Young-diagram inequalities for an SU(4) strip with three sites, one triangle and one square per cell

For each n ∈ ℤ, the sites aₙ, bₙ and cₙ have four states (colours), P swaps two sites, and

H = Σₙ [2 [P(aₙ, bₙ) + P(aₙ, cₙ) + P(aₙ, aₙ₊₁) + P(cₙ, bₙ₊₁)] + P(bₙ, aₙ₊₁)].

Bound the ground-state energy per cell, e, in exact rationals.

Bounds and percentage ranges are rounded outwards (lower ends down, upper ends up), but values after ≈ are rounded to the nearest. The gap and percentages come from the printed bounds.

Averaged over n, let x = ⟨P(aₙ, bₙ)⟩, y = ⟨P(aₙ, cₙ)⟩, z = ⟨P(aₙ, aₙ₊₁)⟩, u = ⟨P(bₙ, aₙ₊₁)⟩ and v = ⟨P(cₙ, bₙ₊₁)⟩, so that e = 2x + 2y + 2z + u + 2v. A block here is two groups of sites, with one coupling inside each and one between them. The sum P(A) of all swaps in a group equals Σ(column − row) over the boxes of its Young diagram, which has at most four rows and is written by row lengths. The swaps across are P(A; B) = P(A ∪ B) − P(A) − P(B), and α⊗β → γ gives the diagrams of A, B and A ∪ B. A block's lowest level is a linear inequality on the means, and a linear program combines these.

Single bonds give x ≥ −1, y ≥ −1, z ≥ −1, u ≥ −1 and v ≥ −1, so e ≥ −2 − 2 − 2 − 1 − 2 = −9. Such blocks of three or four gain nothing in x, y, z, u and v alone.

Blocks of five sites:
- P(a₁, b₂, c₂, a₃; a₂) is least for [211]⊗[1] → [2111], at −5 + 2 = −3, so x + y + 2z ≥ −3 (the last optimum had −4).
- P(a₁, b₁, b₂, c₂; a₂) is least for [211]⊗[1] → [2111], at −5 + 2 = −3, so x + y + z + u ≥ −3 (was −4).
Then e = (1/2)x + (1/2)(x + y + 2z) + (x + y + z + u) + (1/2)y + 2v ≥ −1/2 − 3/2 − 3 − 1/2 − 2 = −15/2 = −7.5. An optimal point is x = −1, y = −1, z = −1/2, u = −1/2, v = −1.

Blocks of six sites:
- P(a₁, b₁, b₂, c₂, a₃; a₂) is least for [221]⊗[1] → [2211], at −5 + 2 = −3, tied with [311]⊗[1] → [3111], so x + y + 2z + u ≥ −3 (was −7/2).
Then e = x + (x + y + 2z + u) + y + 2v ≥ −1 − 3 − 1 − 2 = −7. An optimal point is x = −1, y = −1, z = −1/5, u = −3/5, v = −1.

Bring in the uncoupled p = ⟨P(cₙ, aₙ₊₁)⟩, which must cancel in the end:
- P(a₁, b₁, c₁, b₂, c₂; a₂) is least for [221]⊗[1] → [2211], at −5 + 2 = −3, tied with [311]⊗[1] → [3111], so x + y + z + u + p ≥ −3.
- P(a₁, c₁, b₂, c₂, a₃; a₂) is least for [221]⊗[1] → [2211], at −5 + 2 = −3, tied with [311]⊗[1] → [3111], so x + y + 2z + p ≥ −3.
- 2P(c₁, a₂; b₂) − P(c₁, a₂) is least for [11]⊗[1] → [111], at 2(−3 + 1) − (−1) = −3, tied with [2]⊗[1] → [21], so 2x + 2v − p ≥ −3.
Then e = (5/7)(x + y + 2z + u) + (2/7)(x + y + z + u + p) + (1/7)(x + y + 2z + p) + (3/7)(2x + 2v − p) + (6/7)y + (8/7)v ≥ −15/7 − 6/7 − 3/7 − 9/7 − 6/7 − 8/7 = −47/7 ≈ −6.7143. An optimal point is x = −5/7, y = −1, z = −3/7, u = −3/7, v = −1, p = −3/7.

Bring in the uncoupled q = ⟨P(bₙ, cₙ)⟩ and r = ⟨P(aₙ, bₙ₊₁)⟩, which must cancel in the end:
- 2P(b₁, c₁; a₁) − P(b₁, c₁) is least for [11]⊗[1] → [111], at 2(−3 + 1) − (−1) = −3, tied with [2]⊗[1] → [21], so 2x + 2y − q ≥ −3.
- P(a₁, c₁, c₂, a₃; a₂, b₂) is least for [211]⊗[2] → [2211], at −5 + 2 − 1 = −4, tied with [22]⊗[11] → [2211], [22]⊗[2] → [222] and [31]⊗[11] → [3111], so y + 2z + u + v + p + q + r ≥ −4.
- 2P(a₁, b₂; c₁) − P(a₁, b₂) is least for [11]⊗[1] → [111], at 2(−3 + 1) − (−1) = −3, tied with [2]⊗[1] → [21], so 2y + 2v − r ≥ −3.
Then e = (17/25)(x + y + 2z + u) + (2/25)(x + y + z + u + p) + (1/25)(x + y + 2z + p) + (6/25)(2x + 2y − q) + (9/25)(2x + 2v − p) + (6/25)(y + 2z + u + v + p + q + r) + (6/25)(2y + 2v − r) + (14/25)v ≥ −51/25 − 6/25 − 3/25 − 18/25 − 27/25 − 24/25 − 18/25 − 14/25 = −161/25 = −6.44. An optimal point is x = −19/25, y = −17/25, z = −13/25, u = −13/25, v = −1, p = −13/25, q = 3/25, r = −9/25.

All two-group blocks of up to six among seven consecutive sites (ordered a₁, b₁, c₁, a₂, …), with 18 unknowns, give e ≥ −251/39 ≈ −6.4359 from 9 inequalities, a separate certificate that is not printed. The uncoupled p, q and r were picked with hindsight, by trying subsets of the means in this program's certificate.

From above, take products of antisymmetrized blocks. A swap is −1 inside one, and between blocks its mean is the chance of equal colours. Periods of 1, 2, 3 and 4 cells were searched.
- Single sites, repeated every two cells: give colour 1 to a₁, c₂, colour 2 to b₁, c₁, colour 3 to a₂ and colour 4 to b₂. Then x = 0, y = 0, z = 0, u = 0 and v = 0, so e ≤ 0.
- Pairs, repeated every two cells: antisymmetrize a₁b₁ in colours {1, 2}, c₁b₂ in colours {3, 4} and a₂c₂ in colours {3, 4}. Then x = (−1 + 1/2)/2 = −1/4, y = (0 − 1)/2 = −1/2, z = 0, u = 0 and v = (−1 + 0)/2 = −1/2, so e ≤ −5/2 = −2.5.
- Up to four sites, repeated every two cells: antisymmetrize a₁c₁a₂b₂ in a singlet and c₂b₃ in colours {1, 2}. Then x = (1/4 − 1)/2 = −3/8, y = (−1 + 1/4)/2 = −3/8, z = (−1 + 1/4)/2 = −3/8, u = 1/4 and v = −1, so e ≤ −4.

Numerically, weighted clusters of 8 sites certify e ≥ −5.561 (1 s for the best cluster tried), and a matrix-product state of bond dimension 32 certifies e ≤ −4.935 (13 s). The gap between the rational bounds −251/39 (from all two-group blocks) and −4 is 2.44, about 34% of the best upper bound's depth below the infinite-temperature energy of 2.25. By the numerical bounds, the rational lower bound's own error is 35 to 62% of that gap.

The matrix-product state has x = −0.6069, y = −0.5293, z = −0.4089, u = −0.0729, v = −0.8862, p = −0.3077, q = 0.3660 and r = −0.2124 (uncertified). Its excess over −161/25, which includes its own error, is the sum of each inequality's slack times its multiplier:

inequality | slack | multiplier | product
x + y + 2z + u ≥ −3 | 0.9731 | 17/25 | 0.6617
x + y + z + u + p ≥ −3 | 1.0743 | 2/25 | 0.0859
x + y + 2z + p ≥ −3 | 0.7383 | 1/25 | 0.0295
2x + 2y − q ≥ −3 | 0.3616 | 6/25 | 0.0868
2x + 2v − p ≥ −3 | 0.3215 | 9/25 | 0.1157
y + 2z + u + v + p + q + r ≥ −4 | 1.5397 | 6/25 | 0.3695
2y + 2v − r ≥ −3 | 0.3814 | 6/25 | 0.0915
v ≥ −1 | 0.1138 | 14/25 | 0.0637

These products, from the rounded means, add up to 1.5043.

With coupling J on the x, y, z and v bonds, e = Jx + Jy + Jz + u + Jv. Keep to coupled pairs. Other blocks then matter too:
- 2P(a₁, a₂; b₁) − P(a₁, a₂) is least for [11]⊗[1] → [111], at 2(−3 + 1) − (−1) = −3, tied with [2]⊗[1] → [21], so 2x − z + 2u ≥ −3.

J | optimal x, y, z, u, v | e ≥
0 to 1 | −3/5, −1, −1/5, −1, −1 | −1 − (14/5)J
1 to 2 | −1, −1, −1/5, −3/5, −1 | −3/5 − (16/5)J
2 to 4 | −1, −1, −1/2, 0, −1 | −(7/2)J